Hydrogen in a spherical cavity with a screening cloud: hypervirial bounds

In atomic units, H = −½∇² − 1/r + 0.1875 − (1/1024)r² acts in the 3D continuum region r < 8, with ψ = 0 at r = 8. The terms after the first two are the potential of a uniform cloud of charge −1 that fills the ball. Use moments of the density to locate E, the second level with ℓ = 3, and its force on the wall at r = R = 8, meaning −∂E/∂R at fixed potential. Levels are counted within that sector.

Bounds, including intermediate ones, are rounded outwards (lower ones down, upper ones up). Gaps come from the printed numbers.

With r = 8x and e = 128E, u = r × (radial function) obeys −u″ + Qu = eu, where Q = 12/x² − 16/x + 24 − 8x². Let ∫u² dx = 1 and w = u′(1)². For g(0) = 0, the commutator with g∂ + ∂g gives ⟨Dg⟩ = g(1)w, where Dg = ½g‴ + 2(e − Q)g′ − Q′g. So
  g = x: w = 2e + 16⟨1/x⟩ − 48 + 32⟨x²⟩
  g = x²: w = 4e⟨x⟩ − 24⟨1/x⟩ + 48 − 96⟨x⟩ + 48⟨x³⟩
  g = x³: w = 6e⟨x²⟩ − 45 + 80⟨x⟩ − 144⟨x²⟩ + 64⟨x⁴⟩
  g = x⁴: w = 8e⟨x³⟩ − 60⟨x⟩ + 112⟨x²⟩ − 192⟨x³⟩ + 80⟨x⁵⟩
  g = x⁵: w = 10e⟨x⁴⟩ − 66⟨x²⟩ + 144⟨x³⟩ − 240⟨x⁴⟩ + 96⟨x⁶⟩
  g = x⁶: w = 12e⟨x⁵⟩ − 60⟨x³⟩ + 176⟨x⁴⟩ − 288⟨x⁵⟩ + 112⟨x⁷⟩
  g = x⁷: w = 14e⟨x⁶⟩ − 39⟨x⁴⟩ + 208⟨x⁵⟩ − 336⟨x⁶⟩ + 128⟨x⁸⟩
  g = x⁸: w = 16e⟨x⁷⟩ + 240⟨x⁶⟩ − 384⟨x⁷⟩ + 144⟨x⁹⟩
If Dg > 0 inside and g(1) ≤ 0, the two sides have opposite signs, so no level has that e. Dg is linear in e, so checking two energies excludes all between. The windows below are placed knowing the levels, from local-energy bounds.

g = 4x − 59x² + 366x³ − 1214x⁴ + 2270x⁵ − 2379x⁶ + 1300x⁷ − 288x⁸ has g(1) = 0 and
  x·Dg = e(8x − 236x² + 2196x³ − 9712x⁴ + 22700x⁵ − 28548x⁶ + 18200x⁷ − 4608x⁸) + 1480 − 19494x + 107784x² − 338364x³ + 699876x⁴ − 990780x⁵ + 858432x⁶ − 288000x⁷ − 155856x⁸ + 166400x⁹ − 41472x¹⁰.
At e = 61 that is 1480 − 19006x + 93388x² − 204408x³ + 107444x⁴ + 393920x⁵ − 882996x⁶ + 822200x⁷ − 436944x⁸ + 166400x⁹ − 41472x¹⁰, which stays above 1.6 on 0 < x < 1, coming closest near x = 0.28.
At e = 65 that is 1480 − 18974x + 92444x² − 195624x³ + 68596x⁴ + 484720x⁵ − 997188x⁶ + 895000x⁷ − 455376x⁸ + 166400x⁹ − 41472x¹⁰, which stays above 1 on 0 < x < 1, coming closest near x = 0.28.
This excludes 61 ≤ e ≤ 65.

g = 14x − 193x² + 1110x³ − 3212x⁴ + 4260x⁵ − 7526x⁷ + 9747x⁸ − 5297x⁹ + 1097x¹⁰ has g(1) = 0 and
  x·Dg = e(28x − 772x² + 6660x³ − 25696x⁴ + 42600x⁵ − 105364x⁷ + 155952x⁸ − 95346x⁹ + 21940x¹⁰) + 4856 − 59886x + 300048x² − 800296x³ + 1220880x⁴ − 657846x⁵ − 1822368x⁶ + 4959156x⁷ − 5025664x⁸ + 1658464x⁹ + 877008x¹⁰ − 847520x¹¹ + 193072x¹².
At e = 74 that is 4856 − 57814x + 242920x² − 307456x³ − 680624x⁴ + 2494554x⁵ − 1822368x⁶ − 2837780x⁷ + 6514784x⁸ − 5397140x⁹ + 2500568x¹⁰ − 847520x¹¹ + 193072x¹², which stays above 0.36 on 0 < x < 1, coming closest near x = 0.51.
At e = 78 that is 4856 − 57702x + 239832x² − 280816x³ − 783408x⁴ + 2664954x⁵ − 1822368x⁶ − 3259236x⁷ + 7138592x⁸ − 5778524x⁹ + 2588328x¹⁰ − 847520x¹¹ + 193072x¹², which stays above 0.3 on 0 < x < 1, coming closest near x = 0.49.
This excludes 74 ≤ e ≤ 78.

Local-energy bounds show that the second level is the only one between e = 78 and 137, with the next Δ ≈ 75.4 higher. For each degree of g, linear programs extend chains of excluded windows inwards from those two values until the steps become small, each aimed part of the way to the known level and checked exactly. On what is left, any g with g(1) = 1 puts w between the extremes of Dg.
degree | new windows | e ≥ | e ≤ | gap/Δ | w ≥ | w ≤ | seconds
4 | 0 | 78 | 137 | 0.78 | – | – | 0.05
6 | 0 | 78 | 137 | 0.78 | – | – | 0.06
8 | 0 | 78 | 137 | 0.78 | – | – | 0.09
10 | 4 | 88 | 137 | 0.65 | – | – | 0.2
12 | 15 | 96 | 109 | 0.17 | 189 | 212 | 0.5
14 | 15 | 98.3 | 99.7 | 0.019 | 192.0 | 194.6 | 0.9
16 | 14 | 99.05 | 99.21 | 0.0021 | 193.42 | 193.74 | 1
The best of these give 0.7738 ≤ E ≤ 0.7751, and the force w/(2R³) = w/1024 lies between 0.18888 and 0.18920.

The eigenfunction has e ≈ 99.1, ⟨1/x⟩ ≈ 1.921, ⟨x⟩ ≈ 0.5924 and ⟨x²⟩ ≈ 0.3930 (uncertified), so the first relation reads w ≈ 198.2 + 30.7 − 48.0 + 12.6 ≈ 194.